Sums of squares for a spin-½ chain with XZ and X terms

Each site n ∈ ℤ has a spin ½, with Pauli matrices Xₙ, Yₙ, Zₙ, and

H = Σₙ [XₙZₙ₊₁ − 2 Xₙ].

Bound the ground-state energy per site, e, by writing H as a constant plus squares.

Bounds are rounded outwards (lower ones down, upper ones up), but values after ≈ are rounded to the nearest. Gaps come from the printed numbers.

Term by term, e ≥ −3. Anticommuting terms do better: (X₁Z₂ − 2X₂)² = 5, so e ≥ −√5 ≥ −2.237.

A square A†A has a nonnegative mean, and a Pauli string's lies in [−1, 1]. Write ≃ for equality once summed over translates.
A = 12 − 10X₂ + 2Z₂ − 2iY₃ + 3X₁Z₂ + 3X₂Z₃ has A†A = 270 + 12X₁ − 240X₂ + 48Z₂ − 60Z₃ + 72X₁Z₂ − 12X₂X₃ + 72X₂Z₃ ≃ 270 − 228X₁ − 12Z₁ − 12X₁X₂ + 144X₁Z₂.
B = 1 − 3iY₁ + 3Z₁ has B†B = 19 − 18X₁ + 6Z₁.
C = 1 − X₁ − X₂ + 2iY₂ − 2Z₂ has C†C = 11 − 2X₁ − 10X₂ + 2X₁X₂ + 4X₁Z₂ ≃ 11 − 12X₁ + 2X₁X₂ + 4X₁Z₂.
The summand of H is then ≃ (1/168) A†A + (1/84) B†B + (1/28) C†C − 187/84, so e ≥ −187/84 ≈ −2.2262.

Matrix-product states of bond dimension χ give e ≤ −2.215773 (χ = 2) and −2.215774 (χ = 4 to 32). From its unrounded means, the best has ⟨A†A⟩ = 0.52, ⟨B†B⟩ = 0.20 and ⟨C†C⟩ = 0.137. With their weights these contribute 0.0031 + 0.0024 + 0.0049 = 0.0104, which up to rounding is its excess over −187/84. The best product state found has −2.201835, which puts the correlation energy at about 0.013939. Gaps to −2.215774 below are fractions of that.

A semidefinite program finds the best squares built from all strings, of limited length, in a window of sites, with leftover terms of H bounded by their size:

most factors | most sites spanned | window | strings | e ≥ | gap | time
1 | 1 | 4 | 13 | −2.2187 | 21% | 0.01 s
1 | 1 | 12 | 37 | −2.2185 | 20% | 0.02 s
2 | 2 | 4 | 40 | −2.215819 | 0.32% | 0.02 s
2 | 2 | 10 | 112 | −2.215776 | 0.014% | 0.3 s

So −2.215776 ≤ e ≤ −2.215774. The lower bound comes from the row (2, 2, 10), by a separate certificate that is not printed.

uncertified mean | best row's optimum | trial state
XₙZₙ₊₁ | −0.380 | −0.380
Xₙ | 0.918 | 0.918
Zₙ | −0.380 | −0.380
XₙXₙ₊₁ | 0.835 | 0.836